Gap of an XYZ ferromagnet at its factorizing field on the breathing pyrochlore lattice

Spins ½ sit on the breathing pyrochlore lattice (each site has 3 up-tetrahedron bonds and 3 down-tetrahedron bonds). H sums a term h over the bonds: P + 3Q on up-tetrahedron bonds and 2P + 2Q on down-tetrahedron bonds, where P projects on |↑↑⟩ − 3|↓↓⟩ and Q on the singlet. Bound the least nonzero level Δ in the limit of large tori.

All bounds are rounded outwards (lower ones down, upper ones up). The percentage width comes from the printed bounds.

In Pauli matrices, h = 1 − (9/10)XX′ − (3/5)YY′ − (1/2)ZZ′ − (1/5)(Z + Z′) on up-tetrahedron bonds and h = 1 − (4/5)XX′ − (1/5)YY′ − (2/5)(Z + Z′) on down-tetrahedron bonds. The two uniform products of |↑⟩ ± (√3/3)|↓⟩ have zero energy, and overlap by 1/2 per site.

Upper bounds. Call one ground state's spin 0 and the orthogonal spin 1. Then h on up-tetrahedron bonds gives 01 the energy 9/5 and 11 the energy 2/5, with amplitude −6/5 for 01 ↔ 10 and −√3/5 for 01 ↔ 11; h on down-tetrahedron bonds gives 01 the energy 8/5 and 11 the energy 4/5, with amplitude −2/5 for 01 ↔ 10 and −2√3/5 for 01 ↔ 11. Waves of a few flips become orthogonal to both ground states on large tori. One flip spread evenly over all sites costs 3 × 3/5 + 3 × 6/5 = 27/5. The normalized uniform waves of one flip, two on up-tetrahedron bonds and two on down-tetrahedron bonds have the matrix [[27/5,−3√2/5,−6√2/5], [−3√2/5,62/5,0], [−6√2/5,0,82/5]], whose lowest level gives Δ ≤ 5.05. Bloch waves of all configurations within 1, 2, 3, 4 moves of one flip (16, 96, 662, 4690 per cell, 2 s) give 5.05, 5.00, 4.99, 4.98, and 94.4% of the best one's weight is on single flips.

Lower bounds come from H² ≥ γH. In H², products of disjoint bonds are ≥ 0, and adjacent ones obey {h,h′} ≥ −c(h + h′), with c set by the worse parity sector of three spins:
down-tetrahedron then down-tetrahedron, on ↑↑↑, ↓↓↑, ↓↑↓, ↑↓↓: h + h′ = [[2,−3,0,−3], [−3,14,−5,0], [0,−5,10,−5], [−3,0,−5,14]]/5, {h,h′} = [[2,−18,30,−18], [−18,90,−70,34], [30,−70,50,−70], [−18,34,−70,90]]/25, c = 4/5
down-tetrahedron then up-tetrahedron, on ↓↑↑, ↑↓↑, ↑↑↓, ↓↓↓: h + h′ = [[11,−10,0,−3], [−10,25,−15,0], [0,−15,17,−6], [−3,0,−6,27]]/10, {h,h′} = [[5,−40,42,−21], [−40,75,−45,30], [42,−45,15,−36], [−21,30,−36,81]]/25, c = 0.9805 ≤ 0.981
up-tetrahedron then up-tetrahedron, on ↓↑↑, ↑↓↑, ↑↑↓, ↓↓↓: h + h′ = [[16,−15,0,−3], [−15,30,−15,0], [0,−15,16,−3], [−3,0,−3,18]]/10, {h,h′} = [[15,−120,117,−36], [−120,225,−120,45], [117,−120,15,−36], [−36,45,−36,81]]/50, c = 51/40
Also h ≤ h² ≤ 3h on up-tetrahedron bonds and h² = 2h on down-tetrahedron bonds. So the weakest bonds, the up-tetrahedron ones, are left with γ = 1 − 4 × 1.275 − 6 × 0.981 ≈ −10, which proves nothing.

Knabe's argument squares the star of bonds at each site, which counts each adjacent pair once and each h² twice. The star of 6 has gap ≥ 0.987. Then the weakest bonds, the up-tetrahedron ones, are left with γ = 0.987 + 0.987 − 3 ≈ −1.0, which proves nothing.
The triangles of bonds have gap 6/5 or 12/5. Square each instead, correct the count of h², and pay c for the adjacent pairs left over. Then the weakest bonds, the up-tetrahedron ones, are left with γ = 2 × 6/5 − 3 − 6 × 0.981 ≈ −6.5, which proves nothing.

A semidefinite program instead splits H² − γH, sharing out its nearby products and each P and Q among clusters so that every cluster's operator is ≥ 0:
clusters added | shapes so far | unknown weights | Δ ≥ | seconds
three connected sites | 3 | 8 | fails (≈ −1.9) | 0.03
a site with its neighbours and all their mutual bonds | 4 | 28 | 1.56 | 0.2
loops of 3 and 6 sites | 5 | 36 | 1.57 | 0.3
all connected sets of 4 | 13 | 88 | 1.57 | 0.4
all connected sets of 5 | 29 | 316 | 2.24 | 1
two loops with a common bond, up to 7 sites | 31 | 368 | 2.94 | 2
Without the products of disjoint bonds, the last row would give 0.843.

So 2.94 ≤ Δ ≤ 4.98, a width of 41% of the upper bound.